Charge transfer with four strictly correlated electrons on 6 sites of a diamond lattice

A finite lattice model has four electrons, at most two per site. With coordinates in units of 1/√3, the sites are A (3,2,0), B (2,1,1), C (0,3,1), D (3,0,2), E (1,2,2), F (0,1,3). The Coulomb pair energy 60/r is rounded to w = 60, 37, 31, 24 at squared distances r² = 1, 8/3, 11/3, 19/3. A pair on one site has w = 180. For 0 ≤ x ≤ 0.8 the mean occupations are ρ = A 2 − x, B 0.8 − x, C 0.2 + x, D 0.4, E 0.4, F 0.2 + x. A plan is a mixture of configurations (lists of occupied sites) with these means, and V(x) is the least mean repulsion of any plan.

The pair energies are
    A   B   C   D   E   F
A 180  60  31  37  37  24
B     180  37  60  60  37
C         180  24  60  37
D             180  37  31
E                 180  60
F                     180

Lower bounds. For a potential u on the sites, let c be the least of repulsion minus summed u over the 90 configurations. Averaging over a plan gives V(x) ≥ c + Σ u_i ρ_i(x), a line of slope u_C + u_F − u_A − u_B. Each u below is optimal at the stated x, and a configuration that attains c is in brackets.
1. At x = 0, u = (199, 118, 14, 49, 49, 0) has c = 399 − 530 = −131 (AABC) and Σuρ = 534.4 − 303x, so V ≥ 403.4 − 303x.
2. At x = 0.8, u = (143, 42, 30, 0, 65, 23) has c = 327 − 339 = −12 (AACF) and Σuρ = 356.2 − 132x, so V ≥ 344.2 − 132x.
3. Lines 1 and 2 cross at x ≈ 0.35, where u = (173, 72, 14, 3, 49, 0) has c = 399 − 432 = −33 (AABC) and Σuρ = 427.2 − 231x, so V ≥ 394.2 − 231x.
4. Lines 1 and 3 cross at x ≈ 0.13, where u = (173, 92, 14, 23, 49, 0) has c = 399 − 452 = −53 (AABC) and Σuρ = 451.2 − 251x, so V ≥ 398.2 − 251x.
5. Lines 2 and 3 cross at x ≈ 0.51, where u = (146, 45, 7, 3, 42, 0) has c = 327 − 299 = 28 (AACF) and Σuρ = 347.4 − 184x, so V ≥ 375.4 − 184x.

Upper bounds. At both ends, and wherever the highest line changes, a plan attains it:
x = 0: 0.2 AABC + 0.2 AABD + 0.2 AABE + 0.2 AABF + 0.2 AADE costs 0.2·399 + 0.2·434 + 0.2·434 + 0.2·385 + 0.2·365 = 403.4.
Lines 1 and 4, x = 5.2/52 = 0.1: 0.3 AABF + 0.3 AADE + 0.2 AABC + 0.1 AABE + 0.1 ABCD costs 0.3·385 + 0.3·365 + 0.2·399 + 0.1·434 + 0.1·249 = 373.1.
Lines 4 and 3, x = 4/20 = 0.2: 0.4 AADE + 0.2 AABC + 0.2 AABF + 0.2 ABCF costs 0.4·365 + 0.2·399 + 0.2·385 + 0.2·226 = 348.
Lines 3 and 5, x = 18.8/47 = 0.4: 0.4 AADE + 0.4 ABCF + 0.2 AACF costs 0.4·365 + 0.4·226 + 0.2·327 = 301.8.
Lines 5 and 2, x = 31.2/52 = 0.6: 0.2 AACF + 0.2 AAEF + 0.2 ABCF + 0.2 ACDE + 0.2 ACDF costs 0.2·327 + 0.2·362 + 0.2·226 + 0.2·226 + 0.2·184 = 265.
x = 0.8: 0.4 ACDF + 0.4 ACEF + 0.2 AACF costs 0.4·184 + 0.4·249 + 0.2·327 = 238.6.
Mixing neighbouring plans attains it in between, so V is exact throughout. Its greatest sag below its end-to-end chord is 19.2, and relative to that the largest gap was 82% with 2 lines and 26% with 3 or 4.

At a kink two potentials are optimal, so their difference stops a combination of counts n from fluctuating:
x | slope | in every optimal plan
0.1 | −303 → −251 | n(CEF) = 1
0.2 | −251 → −231 | n(BD) = 1
0.4 | −231 → −184 | 27n(DF) + 20n(CE) = 47
0.6 | −184 → −132 | n(CEF) = 2
For any bias b between −303 and −251, V(x) − bx is least at x = 0.1.